Certifying the spin gap of a 12-site piece of the triangular lattice in the Hubbard model

The sites, with one orbital each, lie on a triangular grid:

 1   2
   3   4   5   6   7
         8       9
          10  11
            12

The 17 nearest-neighbour bonds are 1–2–…–7, 10–11–12, 1–3, 2–4, 4–8, 5–8, 6–9, 7–9, 8–10, 9–11 and 10–12. The Hamiltonian is H = −t Σ hᵢⱼ + U Σ nᵢ↑nᵢ↓, where hᵢⱼ = Σσ (c†ᵢσ cⱼσ + h.c.) hops along a bond. Here t = −1 and U = 4, so energies are in units of |t|.

For 11 electrons in this finite lattice model, E(S) is the lowest energy with total spin S. Which spin lies lowest, and by how much?

Bounds are rounded outwards (lower ones down, upper ones up). Gaps and ratios come from the rounded numbers.

The one-electron levels are −2, −1.949, −1.532, −1.195, −1, −0.582, −0.347, −0.261, 1.530, 1.879, 2.467 and 2.989, so 11 free electrons leave an open shell, with one in the orbital at −0.582. Site by site, the frontier orbital is (0.39, −0.11, −0.11, −0.21, 0.17, −0.07, −0.48, 0.17, 0.35, −0.07, 0.35, −0.48) at −0.582. The table has the first four of the six possible spins.

S | multiplets | free electrons | E(S) ≤ (Lanczos vector)
1/2 | 339,768 | −15.93 | −8.865
3/2 | 283,140 | −15.28 | −8.782
5/2 | 94,380 | −14.35 | −8.343
7/2 | 13,728 | −11.29 | −6.854

The trial states suggest Δ = E(3/2) − E(1/2) ≈ 0.083, but a positive lower bound on Δ needs a lower bound on E(3/2) above −8.865. We minimize ⟨H⟩ over moments for which ⟨A†B⟩ is a positive semidefinite matrix, and verify the dual solution in interval arithmetic. The sector enters as ⟨A†Z⟩ = 0 for Z = Σnᵢ − 11 and the total Sᶻ − S and S⁺, which annihilate a multiplet's top state. Moments are averaged over the four permutations of the sites that preserve H. Rung 0 draws A and B from 1, cᵢσ, nᵢ, nᵢ↑nᵢ↓, cᵢ↑cᵢ↓ and the spins Sᵢ, and each later rung adds a family, all together with adjoints, spin-rotated images and i ↔ j.

rung | added | moments | seconds | E(1/2) ≥ | E(3/2) ≥ | Δ ≥ | Δ ≤
0 | – | 422 and 422 | 0.3 | −15.670 | −15.281 | −6.416 | 6.888
1 | nᵢ↓cᵢ↑ on the 12 sites | 604 and 604 | 0.5 | −11.037 | −10.682 | −1.817 | 2.255
2 | Sᶻᵢcⱼ↑ + S⁻ᵢcⱼ↓ on the 17 bonds | 1581 and 1581 | 4.5 | −9.748 | −9.552 | −0.687 | 0.966
3 | Sᶻᵢcₖ↑ + S⁻ᵢcₖ↓ on the 17 pairs i, k two bonds apart | 3383 and 3383 | 37 | −9.565 | −9.422 | −0.557 | 0.783

No rung proves Δ > 0: the last leaves 0.640 between the bounds on E(3/2), which is 7.7 times the expected gap. The differences of each rung's two lower bounds, 0.355, 0.196 and 0.143 from rung 1 on, are only estimates. At rung 2, a rotation-invariant mixture with only ⟨S²⟩ ≥ 15/4 has 790 moments and gives E(3/2) ≥ −9.767, a loss of 0.215. Keeping Sᶻ = 3/2 but dropping the condition on S⁺ gives −9.555, a loss of 0.003.

Some uncertified moments at rung 3, beside the symmetry-averaged trial states', are:

moment | S = 1/2, optimum | S = 1/2, trial | S = 3/2, optimum | S = 3/2, trial
⟨Sᶻ₁⟩ | 0.014 | 0.109 | 0.137 | 0.100
⟨Sᶻ₂⟩ | 0.115 | −0.094 | 0.225 | 0.267
⟨Sᶻ₄⟩ | −0.001 | 0.040 | 0.056 | 0.008
⟨Sᶻ₅⟩ | 0.023 | 0.119 | 0.083 | 0.149
⟨Sᶻ₆⟩ | 0.007 | −0.040 | 0.046 | −0.039
⟨Sᶻ₇⟩ | 0.080 | 0.186 | 0.238 | 0.300
⟨Sᶻ₉⟩ | 0.018 | 0.004 | 0.061 | 0.019
⟨h₁₂⟩ | −0.783 | −0.789 | −0.782 | −0.813
⟨h₂₃⟩ | −0.422 | −0.238 | −0.366 | −0.275
⟨h₂₄⟩ | −0.723 | −0.781 | −0.733 | −0.748
⟨h₄₅⟩ | −0.727 | −0.684 | −0.717 | −0.722
⟨h₅₆⟩ | −1.080 | −0.971 | −1.023 | −1.010
⟨h₅₈⟩ | −0.625 | −0.768 | −0.677 | −0.718
⟨h₆₇⟩ | −0.770 | −1.014 | −0.761 | −0.891
⟨h₆₉⟩ | −0.565 | −0.514 | −0.630 | −0.549
electrons per orbital at −1.195 | 1.671 | 1.705 | 1.609 | 1.664
electrons per orbital at −1.000 | 1.122 | 1.000 | 1.073 | 1.000
electrons per orbital at −0.582 | 1.229 | 0.896 | 1.052 | 0.994
electrons per orbital at −0.347 | 0.592 | 0.974 | 0.766 | 0.978
electrons per orbital at −0.261 | 0.532 | 0.466 | 0.645 | 0.381

For other values of U the first rungs give these lower bounds on Δ.

U | E(1/2) ≤ | E(3/2) ≤ | difference | rung 1 | rung 2
−8 | −46.553 | −41.128 | 5.425 | 3.123 | 3.550
−2 | −21.886 | −20.491 | 1.395 | 0.564 | 0.794
1 | −13.525 | −13.164 | 0.361 | 0.003 | 0.213
2 | −11.496 | −11.382 | 0.114 | −0.829 | −0.268
8 | −6.368 | −6.238 | 0.130 | −2.526 | −0.930
16 | −4.685 | −4.600 | 0.085 | −2.737 | −1.003